Certified correlations of the spin-1 Heisenberg diamond chain with bonds between its nodes

Each cell n ∈ ℤ has spins aₙ, bₙ and cₙ of length 1 (ħ = 1), and

H = Σₙ [−aₙ·bₙ − aₙ·cₙ − bₙ·aₙ₊₁ − cₙ·aₙ₊₁ + 2 bₙ·cₙ + aₙ·aₙ₊₁].

Bound the mean of O = (aₙ·bₙ)², averaged over n, in every ground state, and then other correlations.

Bounds are rounded outwards (lower ones down, upper ones up). Widths come from the printed bounds.

The spectrum of O runs from 1 to 4. A matrix-product state of bond dimension χ = 48 has energy at most U = −5.4014 per cell. A ground state of H is a trial state for H + tΣₙO, so if that operator's energy is at least L(t), then t⟨O⟩ ≥ L(t) − U.

For t = −2, that operator is the sum of the translates of

K = −a₁·b₁ − a₁·c₁ − b₁·a₂ − c₁·a₂ + 2 b₁·c₁ + a₁·a₂ − 2 (a₁·b₁)².

For total spin 0, with a₁ + b₁ of length 0, 1 or 2, the matrix is [[−4, 10√3/3, 0], [10√3/3, −1/2, 5√15/6], [0, 5√15/6, −11/2]]. The lowest sectors of K begin at −9.3802 for total spin 0, −8.968 for 1 and −8.470 for 2. The lowest is a root of λ³ + 10λ² − 17λ − 214. So ⟨O⟩ ≤ (−9.381 + 5.4014)/(−2) ≤ 1.990.

Averaged over translations, any state's density matrix on the consecutive sites a₁, b₁, c₁, a₂, b₂, c₂, a₃ (written a₁…a₃) has equal marginals on its first and last four spins. Minimizing the energy over all such matrices, at round values of t picked with hindsight from the optimization below, gives:

t | L(t) | ⟨O⟩
−2 | −9.023 | ≤ 1.811
−1 | −6.995 | ≤ 1.594
−0.5 | −6.202 | ≤ 1.602
0.5 | −4.860 | ≥ 1.082
1 | −4.258 | ≥ 1.143
2 | −3.123 | ≥ 1.139

With t optimized for each side (in places only coarsely), and shown rounded, the interval closes as follows. Each row rests on separate certificates, which are not printed. Widths are fractions of the operator's spectral range.

best cluster tried of each length, by L(0) | L(0) | best t found (lower, upper) | ⟨O⟩ | width | time
a₁…a₂ | −6.00001 | 9.3, −1.61 | 1.013 to 1.966 | 32% | 0.5 s
a₁…b₂ | −6.00001 | 8.4, −1.669 | 1.022 to 1.919 | 30% | 0.2 s
a₁…c₂ | −6.00001 | 8.422, −1.678 | 1.023 to 1.918 | 30% | 0.3 s
a₁…a₃ | −5.50001 | 1.29, −0.734 | 1.147 to 1.577 | 14% | 1 s

Without any U, a₁…a₃ allows 1 to 4; with U = −2.99999 (χ = 1), 1 to 2.920; with U = −4.425 (χ = 2), 1 to 2.296; with U = −5.076 (χ = 4), 1.026 to 1.890; with U = −5.359 (χ = 8), 1.119 to 1.631.

The same method bounds other means. The last two columns, from the density matrix that gives L(0) and from the trial state, are uncertified.

operator | spectral range | proved on a₁…a₃ | width | at L(0) | trial state
aₙ·bₙ | 3 | −0.366 to 0.343 | 24% | 0.000 | 0.000
bₙ·cₙ | 3 | −2 to −1.931 | 2.3% | −2.000 | −2.000
aₙ·aₙ₊₁ | 3 | −1.501 to −1.401 | 3.3% | −1.500 | −1.401
(aₙ·bₙ)² | 3 | 1.147 to 1.577 | 14% | 1.333 | 1.333
(bₙ·cₙ)² | 3 | 3.810 to 4 | 6.3% | 4.000 | 4.000

These averages over n have consequences. The spins bₙ and cₙ are entangled for at least some n, as −1.931 < −1, the limit for separable states. The spins aₙ and aₙ₊₁ are entangled for at least some n, as −1.401 < −1. The sign of ⟨aₙ·bₙ⟩ stays open.